The best order of 6 unequal parallel dipoles in a linear harmonic trap

6 classical particles move on the x axis: 1 of kind A (moment q = 1, trap energy 0.5x²), 2 of kind B (moment q = 3, trap energy 1.5x²), 1 of kind C (moment q = 4, trap energy 2x²) and 2 of kind D (moment q = 9, trap energy 4.5x²). A pair at distance r adds qq′/r³. Find the order in the ground state, and enclose its energy E₀.

Bounds, including the cost of other orders, are rounded outwards (lower ones down, upper ones up), and the closest rival's energy down and its slack up. Percentages come from the printed bounds.

Clusters first. Write each trap energy as kx²/2. The k total 29, so Lagrange's identity bounds the trap energy below by Σ_pairs kk′r²/58, and each pair can be minimized alone.
pair | number | energy | best r | minimum
AB | 2 | (3/58)r² + 3/r³ | 2.443 | 0.5145
AC | 1 | (2/29)r² + 4/r³ | 2.443 | 0.6859
AD | 2 | (9/58)r² + 9/r³ | 2.443 | 1.5434
BB | 1 | (9/58)r² + 9/r³ | 2.443 | 1.5434
BC | 2 | (6/29)r² + 12/r³ | 2.443 | 2.0578
BD | 4 | (27/58)r² + 27/r³ | 2.443 | 4.6301
CD | 2 | (18/29)r² + 36/r³ | 2.443 | 6.1735
DD | 1 | (81/58)r² + 81/r³ | 2.443 | 13.8904
So E₀ ≥ 55.21. The sum of a triple's three such pair energies has the minimum (certified as below) ABB 3.129 (×1), ACB 3.848 (×2), ADB 7.350 (×4), ADC 9.265 (×2), ADD 18.739 (×1), BCB 7.264 (×1), BDB 12.686 (×2), BDC 15.312 (×4), BDD 28.163 (×2), CDD 32.766 (×1). Each pair lies in 4 triples, and dividing the total by 4 gives E₀ ≥ 65.11. The 15 clusters of 4, divided by 6, give 75.46. The 6 clusters of 5, divided by 4, give 85.81.

In a fixed order each pair energy is convex in x′ − x, so it lies above its tangent at trial positions, a constant force 3qq′/r⁴. The particles then decouple. With G the net force on one from the others, minimizing kx²/2 − Gx gives E ≥ E_trial − Σ (kx − G)²/(2k) for that whole order. Take ABDDCB at −4.14, −2.88, −1.26, 0.55, 2.14, 3.54. For each later particle, a row gives the distance, the pair energy and the force on that particle.
A₁ | 1.26, 1.5, 3.571 | 2.88, 0.377, 0.392 | 4.69, 0.087, 0.056 | 6.28, 0.016, 0.008 | 7.68, 0.007, 0.003
B₂ | 1.62, 6.351, 11.76 | 3.43, 0.669, 0.585 | 5.02, 0.095, 0.057 | 6.42, 0.034, 0.016
D₃ | 1.81, 13.66, 22.641 | 3.4, 0.916, 0.808 | 4.8, 0.244, 0.153
D₄ | 1.59, 8.956, 16.898 | 2.99, 1.01, 1.013
C₅ | 1.4, 4.373, 9.371
particle | G | kx | slack
A₁ | −4.03 | −4.14 | 0.0061
B₂ | −8.847 | −8.64 | 0.0071
D₃ | −11.45 | −11.34 | 0.00067
D₄ | 5.371 | 4.95 | 0.0098
C₅ | 8.4 | 8.56 | 0.0032
B₆ | 10.556 | 10.62 | 0.00068
The rows' pair energies sum to 1.987 + 7.149 + 14.82 + 9.966 + 4.373, and the trap adds 57.473. The minimum for ABDDCB is therefore in [95.740, 95.768].

trial for ABDDCB | lower | upper | gap/E₀
equal spacing 1.5 from −4.05, matched to the equilibrium | 20 | 101 | 85%
equilibrium rounded to 0.1 | 87.9 | 96.2 | 8.7%
equilibrium rounded to 0.01 | 95.740 | 95.768 | 0.029%
equilibrium rounded to 0.001 | 95.76608 | 95.76620 | 0.00013%
Measured from the final upper bound, the cluster bounds leave 42%, 32%, 21% and 10%.

The closest rival, ACDDBB, taken at −4.07, −2.72, −1.05, 0.76, 2.27, 3.58, has the unbalanced forces 0.0748, −0.2099, 0.1762, −0.2744, 0.3326, −0.0894, so it can't go below its energy less its slack, 96.092 − 0.034 = 96.058. Certifying all 90 orders (up to reflection) at their equilibria, in interval arithmetic, took 0.2 s. The table has the lowest 14 and the highest two.
rank | order | spacings | E, at least
1 | ABDDCB | 1.25, 1.62, 1.81, 1.59, 1.40 | 95.76618
2 | ACDDBB | 1.34, 1.67, 1.81, 1.52, 1.31 | 96.090
3 | ABCDDB | 1.23, 1.32, 1.55, 1.82, 1.72 | 96.87
4 | ABDDBC | 1.25, 1.62, 1.81, 1.48, 1.33 | 97.24
5 | ABBDDC | 1.22, 1.23, 1.47, 1.81, 1.75 | 97.66
6 | BADDCB | 1.04, 1.29, 1.81, 1.58, 1.40 | 98.01
7 | ACBDDB | 1.32, 1.27, 1.45, 1.82, 1.72 | 98.01
8 | ABDCDB | 1.24, 1.61, 1.50, 1.50, 1.71 | 98.98
9 | BBDDAC | 1.30, 1.51, 1.80, 1.25, 1.07 | 99.30
10 | BADDBC | 1.04, 1.29, 1.80, 1.48, 1.33 | 99.49
11 | BACDDB | 1.01, 1.02, 1.54, 1.82, 1.72 | 99.66
12 | ACDBDB | 1.34, 1.66, 1.40, 1.41, 1.70 | 99.82
13 | ABDBDC | 1.24, 1.61, 1.40, 1.41, 1.73 | 100.17
14 | BABDDC | 1.00, 0.95, 1.46, 1.81, 1.75 | 100.60
89 | DBBACD | 1.39, 1.03, 0.80, 0.86, 1.48 | 126.51
90 | DBABCD | 1.38, 0.80, 0.80, 1.09, 1.49 | 126.66
The first equilibrium's energy is at most 95.76619. So 95.76618 ≤ E₀ ≤ 95.76619, and the ground state is ABDDCB. Any inequivalent order costs at least 0.32 more, about 0.33% of E₀.